The best shape of cluster for the extended Hubbard model on the stacked honeycomb lattice at n = 3/4

Spin-½ electrons move on an infinite three-dimensional lattice with sites A and B in each cell. Each cell's bonds, with the far end's cell offset in brackets, are of two types:
  α: A–B, B–A(1,0,0), B–A(0,1,0), with t = 1, V = 1
  β (between layers): A–A(0,0,1), B–B(0,0,1), with t = 0.25, V = 0.25
Each site has five bonds.

  H = Σ_bonds [−t T_ij + V n_i n_j] + Σ_sites U d_i,

with T_ij = Σ_σ (c†_iσ c_jσ + h.c.), n_i = n_i↑ + n_i↓ and d_i = n_i↑ n_i↓. Here U = 8. There are n = 3/4 electrons per site, or 3/2 per cell, and e is the ground-state energy per site.

Which of these clusters of four sites gives the highest lower bound on e? Sites are named by position, so B100 is site B of cell (1,0,0).
  (a) A000 B000 A001 A002
  (b) A000 A001 B001 B002
  (c) A000 A001 B001 A002
  (d) A000 B000 A001 A010
  (e) A000 B000 B001 A011
  (f) A000 B000 B001 A010
  (g) A000 B000 A001 B001

Bounds are rounded outwards (lower ones down, upper ones up). Gaps come from the printed numbers.

Averaging a ground state over the lattice's symmetries keeps its energy and gives equivalent terms equal means. All sites are equivalent. So if a cluster operator h has the same total coefficient, for each type of term, as one cell of H − μ Σ n_i, then 2e − 1.5μ = ⟨h⟩, which is at least the lowest level λ of h over all sectors of particle number and Sᶻ. Each bound has its own best μ, and a cluster's means refer to a mixture of the lowest states of h with the right density. A cell has three α bonds and two β bonds, so with the sites numbered as listed, equal weights are:
cluster | bonds | shape | weight of a bond (α, β) | of a site
(a) | α 12, β 13 34 | path | 3, 1 | 1/2
(b) | α 23, β 12 34 | path | 3, 1 | 1/2
(c) | α 23, β 12 24 | star | 3, 1 | 1/2
(d) | α 12 24, β 13 | path | 3/2, 2 | 1/2
(e) | α 12 34, β 23 | path | 3/2, 2 | 1/2
(f) | α 12 24, β 23 | star | 3/2, 2 | 1/2
(g) | α 12 34, β 13 24 | 4-ring | 3/2, 1 | 1/2

Upper bounds come from trial states. Uncorrelated sites, filled at random so as to minimize just the on-site terms, have energy 63/64. A Hartree–Fock state in a doubled cell (local spins up to 0.41, a net spin of 0.12 per site, densities that differ by up to 0.41 on equivalent sites) gives e ≤ 0.2601. Separate rods holding 8/15 of the bonds, in matrix-product states of bond dimension 120, give e ≤ 0.1507. A gap is the distance from a lower bound to 0.1507, relative to the energy 63/64 − 0.1507 ≈ 0.8337 gained over the uncorrelated sites.

Each bound is at its best μ. N lists the particle numbers in one optimal mixture, with uncertified probabilities.
cluster | equal weights | optimized weights | gap | N | seconds
(a) | −1.4478 | −1.1112 | 151% | 2 (0.13), 3 (0.74), 4 (0.13) | 0.1
(b) | −1.4627 | −1.0625 | 146% | 2 (0.063), 3 (0.874), 4 (0.063) | 0.1
(c) | −1.4617 | −1.0550 | 145% | 2 (0.08), 3 (0.84), 4 (0.08) | <0.1
(d) | −1.1121 | −0.7899 | 113% | 2 (0.055), 3 (0.890), 4 (0.055) | 0.1
(e) | −1.0388 | −1.0225 | 141% | 3 | <0.1
(f) | −1.0880 | −0.6463 | 96% | 2 (0.05), 3 (0.90), 4 (0.05) | <0.1
(g) | −0.9977 | −0.9977 | 138% | 3 | <0.1

Cluster (f) is best after optimization, while with equal weights (g) is best. More bonds do not settle it: (g) has 4, against 3 in (f). Reweighting helps (f) most, by 0.4417.

The weights of (a), at μ = 2.44, round to
  h = −3 T_12 − 0.36 T_13 − 0.14 T_34 + 8.6 d_1 + 6.78 d_2 + 0.63 d_3 − 0.01 d_4 + 3 n_1 n_2 + 0.59 n_1 n_3 − 0.09 n_3 n_4 − 2.58 n_1 − 1.83 n_2 − 0.59 n_3 + 0.12 n_4.
With 0, 1, 2, … electrons the lowest levels are about 0.00, −5.24, −5.885, −5.882, −5.882, −5.68, −5.09, 4.95, 20.24. The proved minimum gives e ≥ [−5.8851 + 2.44 × 1.5]/2 ≥ −1.1126. A separate certificate, not shown, has less rounded coefficients, and its own minimum over all particle numbers gives −1.1112.

The weights of (d), at μ = 3.39, round to
  h = −1.66 T_12 − 1.34 T_24 − 0.5 T_13 + 5.34 d_1 + 8.54 d_2 − 0.11 d_3 + 2.23 d_4 + 1.98 n_1 n_2 + 1.02 n_2 n_4 + 0.5 n_1 n_3 − 2.56 n_1 − 3.09 n_2 − 0.17 n_3 − 0.96 n_4.
The levels are about 0.00, −4.81, −6.666, −6.665, −6.664, −5.61, −3.00, 4.18, 16.44. The proved minimum gives e ≥ [−6.6664 + 3.39 × 1.5]/2 = −0.7907. A separate certificate with less rounded coefficients gives −0.7899.

For (f), at μ = 4.2, h is the sum over rows of the coefficient times the average of the operators.
operators | equal share | mean at equal shares (uncertified) | optimized coefficient, rounded
d_i, total 16:
  d_1, d_4 | 1/2 | 0.03 | 5.93
  d_2 | 1/4 | 0.08 | 10.03
  d_3 | 1/4 | 0.004 | 0.04
n_i, total −8.4:
  n_1, n_4 | 1/2 | 0.71 | −3.79
  n_2 | 1/4 | 0.59 | −4.24
  n_3 | 1/4 | 1.00 | −0.37
The terms that leave no choice add −3(T_12 + T_24)/2 − 0.5 T_23 + 3(n_1 n_2 + n_2 n_4)/2 + 0.5 n_2 n_3.
The levels are about 0.00, −5.53, −7.590, −7.593, −7.594, −7.45, −5.70, −0.10, 13.20. The proved minimum gives e ≥ [−7.5945 + 4.2 × 1.5]/2 ≥ −0.6473. A separate certificate with less rounded coefficients gives −0.6463. Equal weights let ⟨n_3⟩ exceed ⟨n_2⟩ by 0.41, and the optimum brings both to about 0.75.

The gap 0.7970 of (f) splits among the terms of H by the difference of their uncertified means:
term | coefficient per site | mean in the bound | in the best trial state | part of the gap
T_ij on α bonds | −1.5 | 1.186 | 0.651 | 0.803
T_ij on β bonds | −0.25 | 0.429 | 0.000 | 0.107
d_i | 8 | 0.059 | 0.029 | −0.240
n_i n_j on α bonds | 1.5 | 0.423 | 0.502 | 0.119
n_i n_j on β bonds | 0.25 | 0.530 | 0.563 | 0.008

Two shapes can share H, each adding its own λ. Pairing (f) with (a), (b), (c), (d), (e) or (g) gains nothing at this precision.

Result: −0.6463 ≤ e ≤ 0.1507, a gap of 96%. The lower bound comes from the separate certificate for cluster (f). The best mean-field energy found, 0.2601, is too high by 0.1094 to 0.9064.

With U and V tripled, the optimized bounds become (a) 1.1431, (b) 1.1774, (c) 1.1890, (d) 1.3536, (e) 1.2107, (f) 1.4691 and (g) 1.2401, so the lead is unchanged.